Four protons and five neutrons in the 0g9/2 shell with a Gaussian force: bounds on the lowest I = 45/2, T = 1/2 level

Four protons and five neutrons occupy one j = 9/2 orbit, a finite basis of 20 states, as in the simplest model of ⁸⁹Ru on a ⁸⁰Zr core. In MeV,
H = −2 n₀ − 0.87 n₁ − 1.09 n₂ − 1.2 n₃ − 0.3 n₄ − 1.33 n₅ + 0.16 n₆ − 1.68 n₇ + 0.68 n₈ − 4.2 n₉,
where n_J counts the pairs of angular momentum J = 0, …, 9 (isospin 1 for even J, 0 for odd). The pair energies come, scaled and rounded, from an attraction ∝ exp(−r²/μ²) in even partial waves, and a repulsion half as strong in odd ones, with μ = 1.5 in units of the oscillator length. Bound E, the lowest of the two levels with total spin I = 45/2 and isospin T = 1/2.

Bounds are rounded outwards (lower ones down, upper ones up), and the certificate's collected terms down. Gaps and percentages come from the printed numbers.

⟨H⟩ depends only on the mean n_J ≥ 0, so minimizing it under any conditions that every state obeys bounds E from below. There are 9·8/2 = 36 pairs, so E ≥ 36·(−4.2) = −151.2. Written as a sum over pairs, T² fixes Y = n₀ + n₂ + n₄ + n₆ + n₈ at T(T + 1)/2 + 3·9·7/8 = 24. Likewise I² fixes X = 2 n₁ + 6 n₂ + 12 n₃ + 20 n₄ + 30 n₅ + 42 n₆ + 56 n₇ + 72 n₈ + 90 n₉ at I(I + 1) + 9·7·j(j + 1) = 2115/4 + 6237/4 = 2088. These sum rules give −60.88, at n₀ = 10, n₈ = 14 and n₉ = 12.

The square of the rank-k multipole operator (k = 2, …, 9) can't be negative. Recoupled into pairs, it is G_k = 9 + 2 Σ R_k(J) n_J ≥ 0, with R_k(J) = −10(−1)^J{9/2 9/2 J; 9/2 9/2 k} (a 6j symbol). The isovector one (k ≥ 1) is G′_k = 27 + 2 (Σ_(J even) − 3 Σ_(J odd)) R_k(J) n_J ≥ 0. The SO(5) quasi-spin Casimir gives n₀ = [(9 − v)(17 − v)/4 + t(t + 1) − 3/4]/10 at seniority v and reduced isospin t. State counting allows (v, t) = (7, 1/2) and (9, 1/2), with n₀ = 1/2 and 0, so n₀ ≤ 1/2.

Of these 18 inequalities the minimum violates eight. Each step imposes the violated one that raises the bound most. Only the closest runners-up are named, and bounds come from the unrounded minima.
1. G′₁ = 27 − (198 n₀ − 570 n₁ + 174 n₂ − 450 n₃ + 118 n₄ − 234 n₅ + 30 n₆ + 78 n₇ − 90 n₈ + 486 n₉)/99 is −39.2 there. Imposing G′₁ ≥ 0 gives E ≥ −42.69, at n₀ ≈ 6.633, n₁ ≈ 2.755, n₈ ≈ 17.367 and n₉ ≈ 9.245. In its place, G′₃ (which was −28) would give −51.53, G₉ (which was −11) would give −52.80 and n₀ ≤ 1/2 would give −53.77.
2. G₃ = 9 − (6006 n₀ + 4550 n₁ + 2093 n₂ − 555 n₃ − 2429 n₄ − 2709 n₅ − 1120 n₆ + 1568 n₇ + 2940 n₈ − 1764 n₉)/3003 is −20.0 there. Imposing G₃ ≥ 0 gives E ≥ −37.34, at n₀ ≈ 3.01, n₃ ≈ 3.11, n₆ ≈ 8.70, n₈ ≈ 12.29 and n₉ ≈ 8.89. In its place, n₀ ≤ 1/2 would give −38.09, G₅ (which was −14) would give −40.02 and G′₃ (which was −7.0) would give −40.32.
3. G′₂ = 27 + (66 n₀ − 174 n₁ + 43 n₂ − 69 n₃ + n₄ + 57 n₅ − 32 n₆ + 96 n₇ − 12 n₈ − 108 n₉)/33 is −15.5 there. Imposing G′₂ ≥ 0 gives E ≥ −36.17, at n₀ ≈ 3.494, n₃ ≈ 0.5445, n₅ ≈ 3.333, n₆ ≈ 7.533, n₈ ≈ 12.973 and n₉ ≈ 8.123. In its place, n₀ ≤ 1/2 would give −36.24.
4. G′₃ = 27 − (6006 n₀ − 13650 n₁ + 2093 n₂ + 1665 n₃ − 2429 n₄ + 8127 n₅ − 1120 n₆ − 4704 n₇ + 2940 n₈ + 5292 n₉)/3003 is −13.5 there. Imposing G′₃ ≥ 0 gives E ≥ −34.07, at n₀ ≈ 1.837, n₃ ≈ 2.167, n₄ ≈ 6.640, n₅ ≈ 0.3169, n₇ ≈ 1.601, n₈ ≈ 15.523 and n₉ ≈ 7.916. In its place, n₀ ≤ 1/2 would give −35.18.
5. Imposing n₀ ≤ 1/2 gives E ≥ −33.60, at n₀ = 1/2, n₂ ≈ 2.35, n₃ ≈ 2.21, n₄ ≈ 5.51, n₅ ≈ 0.277, n₇ ≈ 1.57, n₈ ≈ 15.64 and n₉ ≈ 7.94. In its place, G₄ (which was −5.2) would give −33.97.
6. G₄ = 9 + (2574 n₀ + 1534 n₁ + 39 n₂ − 1041 n₃ − 1051 n₄ − 51 n₅ + 984 n₆ + 664 n₇ − 1116 n₈ + 324 n₉)/1287 is −7.0 there. Imposing G₄ ≥ 0 gives E ≥ −33.32, at n₀ = 1/2, n₂ ≈ 2.97, n₃ ≈ 1.88, n₄ ≈ 2.51, n₅ ≈ 0.591, n₆ ≈ 3.83, n₇ ≈ 1.78, n₈ ≈ 14.19 and n₉ ≈ 7.75.
Now all 18 hold. For a certificate, subtract the conditions with rounded multipliers, collect terms, and give all 36 pairs the lowest coefficient:
H ≥ H − 0.4236 G′₁ − 0.2254 G₃ − 0.1691 G′₂ − 0.1554 G′₃ − 0.411 (1/2 − n₀) − 0.04007 G₄ − 2.49 (Y − 24) − 0.01615 (X − 2088)
≥ 70.6877 − 2.8886 n₀ − 2.8622 n₁ − 2.8886 n₂ − 2.8888 n₃ − 2.8886 n₄ − 2.8891 n₅ − 2.8887 n₆ − 2.8890 n₇ − 2.8889 n₈ − 2.8893 n₉
≥ 70.6877 − 36·2.8893 ≥ −33.33. The unrounded certificate, which isn't printed, proves the stronger −33.32.
Leaving out one group at a time, the linear program falls to −51.68 without the G′_k, to −35.87 without the odd-rank G_k, to −33.97 without seniority and to −33.60 without the even-rank G_k.

Trial states in this sector bound E from above. The best I = 45/2, T = 1/2 vector in 5 determinants (10 ms), with n_J ≈ 0.35, 0.28, 1.32, 0.59, 2.92, 1.45, 6.45, 3.09, 12.96, 6.59, gives E ≤ −28.91. (A state of greatest G₂ does as well, to two decimals.) The best vector's excess of 4.42 MeV over −33.33 comes from the certificate's terms (multiplier times value in the unrounded state), led by 0.4236·3.26 for G′₁ (31%), 0.1554·7.74 for G′₃ (27%), 0.1691·5.73 for G′₂ (22%), 0.2254·2.70 for G₃ (14%) and 0.04007·4.11 for G₄ (4%).

For O of the form a†a†a† (T1) or a†a†a (T2), the three-body terms of O†O + OO† ≥ 0 cancel, which leaves 49 matrix conditions on the n_J, of size ≤ 10. Step 6 violates 22, above all T2 at rank 3/2 and isospin 1/2. That one implies 42 n₀ + 38 n₁ − 8 n₃ − 3 n₄ + 19 n₅ + 82 n₆ + 28 n₇ − 58 n₈ + 28 n₉ ≥ 0, where step 6 has −232, and this cut alone gives −33.16. With all 49, a minimum (uncertified) has n_J ≈ 0.50, 0.28, 1.40, 0.64, 2.86, 1.40, 6.11, 2.97, 13.12, 6.71.
conditions | E ≥ | gap | time
sum rules | −60.88 | 655% | <1 ms
linear program | −33.32 | 90% | 3 ms
+ T1 | −32.59 | 75% | 30 ms
+ T2 | −29.54 | 13% | 0.1 s
Gaps to the upper bound are shares of the 4.88 MeV spread of the pair energies. So −29.54 ≤ E ≤ −28.91 MeV, with the lower bound from the T2 row, whose own certificate isn't printed.

Nearby spins have these numbers of levels, two lower bounds and upper bound.
I | levels | linear program | + T1, T2 | E ≤
35/2 | 22 | −36.91 | −32.77 | −30.91
37/2 | 16 | −36.32 | −32.24 | −31.31
39/2 | 10 | −35.52 | −31.52 | −29.60
41/2 | 7 | −34.86 | −30.93 | −30.19
43/2 | 4 | −34.04 | −30.20 | −28.04
45/2 | 2 | −33.32 | −29.54 | −28.91
47/2 | 1 | −32.35 | −28.44 | −25.51
49/2 | 1 | −31.56 | −27.69 | −27.40
A further trial vector, of unrestricted spin, puts the lowest T = 1/2 level at or below −36.01. Run on all 25 possible spins, listed or not, the linear program leaves I ≤ 37/2 for it, the least bound among the rest being −35.52 at I = 39/2. Adding T1 and T2 leaves I ≤ 21/2, the least bound among the rest being −35.70 at I = 23/2.